Free energy of a sixteen-vertex model on the square lattice

Each edge of the infinite square lattice is empty (0) or carries a bond (1). A vertex has Boltzmann weight 1 with no bond, one bond or two bonds in line; 3 with three bonds; and is otherwise forbidden. Bound κ = lim Z^(1/N), where Z sums these weights on a rectangle of N vertices, with the outgoing edges free. The free energy per vertex is −kT ln κ.

Bounds are rounded outwards (lower ones down, upper ones up), and the gaps between them come from the printed numbers.

Let λₙ and μₙ be the growth factors of Z per row on an open strip and on a cylinder, with rows of n vertices. Building Z column by column instead uses a matrix S that is symmetric, because the weights are mirror symmetric. Rayleigh's principle for S, with half of a strip as trial vector, gives κ^(n−m) ≥ λₙ/λₘ for even m < n, and tr Sⁿ gives κⁿ ≤ μₙ for even n (Calkin–Wilf).

Each growth factor is the top eigenvalue of a transfer matrix T, in which a row stands for the n edges that lead to the next. Rows equivalent under spatial symmetry form one class. Entry (i, j) sums the weights of all rows of class j that can follow one of class i. Rows that are forbidden, or that nothing can follow, are left out.

With no vertices a row is one free edge, so λ₀ = 2.
Strip of 1, on 0, 1: T = [4 4; 4 7], so λ₁ = (11 + √73)/2 ≈ 9.7720.
Strip of 2, on 00, 01, 11: T = [8 16 10; 8 24 13; 10 26 25] has the characteristic factor x³ − 57x² + 426x − 656, so λ₂ ≈ 48.494.
Cylinder of 2, joined both ways round, on 00, 01, 11: T = [4 8 10; 4 17 1; 10 2 19] has the characteristic factor x³ − 40x² + 333x + 864, so μ₂ ≈ 25.788.
Strip of 3, on 000, 001, 010, 011, 101, 111: T = [16 32 16 40 16 28; 16 44 20 54 28 31; 16 40 28 52 28 19; 20 54 26 69 31 49; 16 56 28 62 49 43; 28 62 19 98 43 88] maps (23, 30, 27, 39, 40, 56) to (5528, 7190, 6536, 9457, 9590, 13487), so 7190/30 ≤ λ₃ ≤ 9457/39. Numerically, λ₃ ≈ 241.01.
Cylinder of 3, on 000, 001, 011, 111: T = [8 24 30 28; 8 34 54 1; 10 54 27 37; 28 3 111 28] maps (26, 24, 35, 49) to (3206, 2963, 4314, 6057), so 4314/35 ≤ μ₃ ≤ 6057/49. Numerically, μ₃ ≈ 123.40.
Strip of 4, on 0000, 0001, 0010, 0011, 0101, 0110, 0111, 1001, 1011, 1111: T = [32 64 64 80 64 40 112 32 80 82; 32 88 72 92 96 56 144 56 122 85; 32 72 96 108 112 52 100 40 134 37; 40 92 108 182 114 38 135 52 185 121; 32 96 112 114 180 62 123 70 176 67; 40 112 104 76 124 100 196 82 74 109; 56 144 100 135 123 98 285 85 188 166; 32 112 80 104 140 82 170 98 182 97; 40 122 134 185 176 37 188 91 272 160; 82 170 74 242 134 109 332 97 320 313] maps (8, 10, 9, 13, 12, 12, 17, 13, 17, 24) to (9408, 12094, 10598, 15422, 14211, 14324, 20325, 15698, 20550, 28941), so 9408/8 ≤ λ₄ ≤ 12094/10. Numerically, λ₄ ≈ 1198.1.
Cylinder of 4, on 0000, 0001, 0011, 0101, 0111, 1111: T = [16 64 80 32 112 82; 16 84 108 56 163 1; 20 108 170 62 100 91; 16 112 124 131 88 55; 28 163 100 44 325 46; 82 4 364 110 184 199] maps (21, 20, 28, 25, 35, 51) to (12758, 12196, 17031, 15208, 21469, 31333), so 12758/21 ≤ μ₄ ≤ 31333/51. Numerically, μ₄ ≈ 611.38.

Each eigenvalue lies between a Rayleigh quotient and the largest ratio (Tv)ᵢ/vᵢ of a positive vector (Collatz–Wielandt), and what follows uses those enclosures unrounded, or the exact values. The table takes the best m, and gives the least gap so far in ln κ over the estimated entropy, Δ ≈ 0.789 per vertex.
n | m | κ ≥ | κ ≤ | gap/Δ | time
1 | 0 | 4.8860 | – | – | <0.01 s
2 | 0 | 4.9241 | 5.0782 | 3.9% | <0.01 s
3 | 2 | 4.9698 | – | 2.7% | <0.01 s
4 | 2 | 4.9705 | 4.9726 | 0.054% | <0.01 s
5 | 4 | 4.9714 | – | 0.031% | <0.01 s
6 | 4 | 4.971472 | 4.971526 | 0.0014% | <0.01 s
7 | 6 | 4.971504 | – | 0.00056% | <0.01 s
8 | 6 | 4.9715052 | 4.9715069 | 4.3×10⁻⁵% | <0.01 s
9 | 8 | 4.97150640 | – | 1.3×10⁻⁵% | <0.01 s
10 | 8 | 4.971506430 | 4.971506485 | 1.4×10⁻⁶% | <0.01 s
11 | 10 | 4.971506470 | – | 3.8×10⁻⁷% | <0.01 s

Altogether 4.971506470 ≤ κ ≤ 4.971506485, so 1.6037229068 ≤ ln κ ≤ 1.6037229099. With all weights raised to the powers 1 ∓ 0.0002, μ₁₀ gives κ ≤ 4.970696246 and κ ≤ 4.972316927. As ln κ is convex in that power, chords to κ ≥ 4.971506470 bound its slope, the mean log weight per vertex: 0.81493 ≤ ⟨ln w⟩ ≤ 0.81504. So the entropy has 0.78868 ≤ ln κ − ⟨ln w⟩ ≤ 0.78880.